Temple and Schur bounds for Fe₃ as a sulfide-bridged triangle

Sites 1, 2 are Fe²⁺ (s = 2); site 3 is Fe³⁺ (s = 5/2). H = Σ J Sᵢ·Sⱼ over 3 bonds (model values, cm⁻¹):
J = 220 on 1–3
J = 200 on 2–3
J = 150 on 1–2
Bound E(S), the lowest energy of total spin S, and find the ground state's spin.

Bounds are rounded outwards (lower ones down, upper ones up), and the squared elements w and the terms of Schur's sum are rounded up. Errors and differences come from the printed numbers.

With S(…) summing spins, H is H₀ = 150 S₁·S₂ + 200 S(1,2)·S₃ plus V = 20 S₁·S₃. If S(1,2) has spin a, H₀ has Kambe's levels ε = −25 a(a+1) + 100 S(S+1) − 1775. Also 20 S₁·S₃ ≥ −20×2×(5/2 + 1) = −140.

By Weyl, a sector's nth level is at least its nth ε − 140; ρ is this bound for n = 2. Its first Kambe state has ⟨H⟩ = η ≥ E, where each bond of V adds J × projection factors × the dot product of the groups it joins. V's squared elements w to other states follow from 6j symbols, and only nonzero ones are listed. Temple gives E ≥ η − Σw/(ρ − η) if η < ρ. The Schur complement gives E ≥ L if L < ρ and Σ w/(ε − 140 − L) ≤ η − L.

S = 3/2, 4 multiplets: a = 4 at ε = −1900, 3 at −1700, 2 at −1550, 1 at −1450.
  η = −1900 + 20×(1/2)×(−25/2) = −2025, and ρ = −1840.
  To a = 3 at −1700: w = 20²×135/112 < 482.2
  Temple: E ≥ −2025 − 482.2/185 ≥ −2027.61.
  Schur: L = −2027.58 works, as 482.2/187.58 ≤ 2.571 ≤ 2.58.

S = 1/2, 2 multiplets: a = 3 at ε = −2000, 2 at −1850.
  η = −2000 + 20×(1/2)×(−10) = −2100, and ρ = −1990.
  To a = 2 at −1850: w = 20²×1 = 400
  Temple: E ≥ −2100 − 400/110 ≥ −2103.64.
  Schur: L = −2103.53 works, as 400/113.53 ≤ 3.524 ≤ 3.53.

Diagonalization certifies −2027.02139 ≤ E(3/2) ≤ −2027.02138. Errors from that upper end, relative to η − E ≈ −2025 + 2027.02138 = 2.02138, with Schur and Ritz keeping the lowest Kambe states exactly:
  Weyl: ≥ −2040 (642%)
  Temple: ≥ −2027.61 (29%)
  1 state: ≥ −2027.58 (28%), ≤ −2025 (100%)
  2 states: ≥ −2027.0285 (0.35%), ≤ −2026.992 (1.5%)
  3 states: ≥ −2027.02146 (<0.01%), ≤ −2027.02109 (0.014%)
Second-order perturbation theory, −2025 − 482.2/200 ≈ −2027.41, is too low by 19% of η − E.

For other spins Weyl gives E(5/2) ≥ −1540 from a = 4, E(7/2) ≥ −840 from a = 4, E(9/2) ≥ 60 from a = 4, and no less for the rest. So S = 1/2 is lowest, by between −2027.02139 + 2100 = 72.97861 and −2027.02138 + 2103.53 = 76.50862 cm⁻¹.